Stark shift of dioxirane at 40 kV/cm

Treat dioxirane (SMILES C1OO1) as a rigid rotor with principal axes a, b and c, ignoring nuclear spin. Its calculated dipole (B3LYP/def2-SVPD) is 2.59 D along the b axis. With no angular momentum about the field, a state is a function of the field's direction n = (x, y, z) in the frame (a, b, c). In GHz, with its rounded rotational constants, a coupling of 0.5034 per D·kV/cm and L = −i n×∇ on the unit sphere,

H = 28.8 L_x² + 25.8 L_y² + 15.1 L_z² − 52.2y.

Bound its lowest eigenvalue E, and how well 40 kV/cm orients the dipole. All claims are about this model, not about experiment.

Bounds, including derived ones and any figure marked "at least", are rounded outwards (lower ones down, upper ones up). Gaps and percentages come from the printed bounds.

The field term alone gives E ≥ −52.2. To use the kinetic energy, take Barta's bound E ≥ min Hψ/ψ with ψ = exp(k·n). The linear part of this local energy is (43.9k_y − 52.2)y, when k_x = k_z = 0, and the rest is −28.8(n×k)_x² − 25.8(n×k)_y² − 15.1(n×k)_z². Cancelling the linear part, with k ≈ (0, 1.19, 0), proves E ≥ −40.8. The better choice k = (0, 0.74, 0) has

Hψ/ψ ≈ −19.714y − 8.269x² − 15.771z².

Add 15.78(x² + y² + z² − 1), which is zero, and complete the squares:

7.511x² + 15.78(y − 0.6247)² + 0.00912z² − 21.937.

Done in exact fractions, this gives E ≥ −21.94.

From above, k = (0, 0.95, 0) has |⟨n⟩| = coth 2|k| − 1/(2|k|) = 0.519450, with |k| = 0.950000, and energy (0.519450/0.950000)(21.95·0.95² − 52.2·0.95). Hence E ≤ −16.28.

For a convergent ladder, keep the spherical harmonics up to J, and within the rest replace the field term by its minimum, −52.2. That lowers H and leaves only shell J + 1 coupled; higher shells lie above 15.1(J + 2)(J + 3) − 52.2. At J = 0 the coupled levels solve E = −52.2²/[3(−8.30 − E)], the rest of shell 1 lies at −11.30 and 2.40, and the bound is the least of all these.

J | lower | Ritz (upper) | gap/|E| | time
0 | −35 | 0 | 213% | 4 ms
1 | −17.2 | −15.3 | 12% | 5 ms
2 | −16.452 | −16.424 | 0.17% | 5 ms
3 | −16.44614 | −16.44595 | 0.0012% | 6 ms
4 | −16.446111 | −16.446109 | 1.2×10⁻⁵% | 6 ms

So the exponentials miss E by 33% from below and 1.0% from above, and the ladder passes them at J = 1 and J = 2. Second-order perturbation theory, −(52.2²/43.9)/3 = −20.69, is too low by at least 4.2. Harmonic libration about the field, with quanta 39.70 and 54.83, gives half their sum less 52.2, or −4.94, too high by at least 11.

E is concave in the field, and its slope against the relative field is −52.2⟨cos⟩, for the angle between dipole and field. At 39.6 and 40.4 kV/cm it is at least −16.1718 and −16.7219, against at most −16.4461 midway. So (−16.1718 + 16.4461)/0.01 ≤ 52.2⟨cos⟩ ≤ (−16.4461 + 16.7219)/0.01, and for dioxirane ⟨cos⟩ lies in [0.5254, 0.5284]. The next eigenvalue of this H, 40.9 above E without a field, lies in [33.89401, 33.89403] by the last row's matrices, which is 50.3401 to 50.3402 above it.

Gaps and ratios use the printed bounds unless stated. Intermediate decimals and uncertified values are each rounded from full precision, but the libration estimate uses the printed ones. The comparisons with E use the table's best bounds, which are tighter than the worked exponentials'.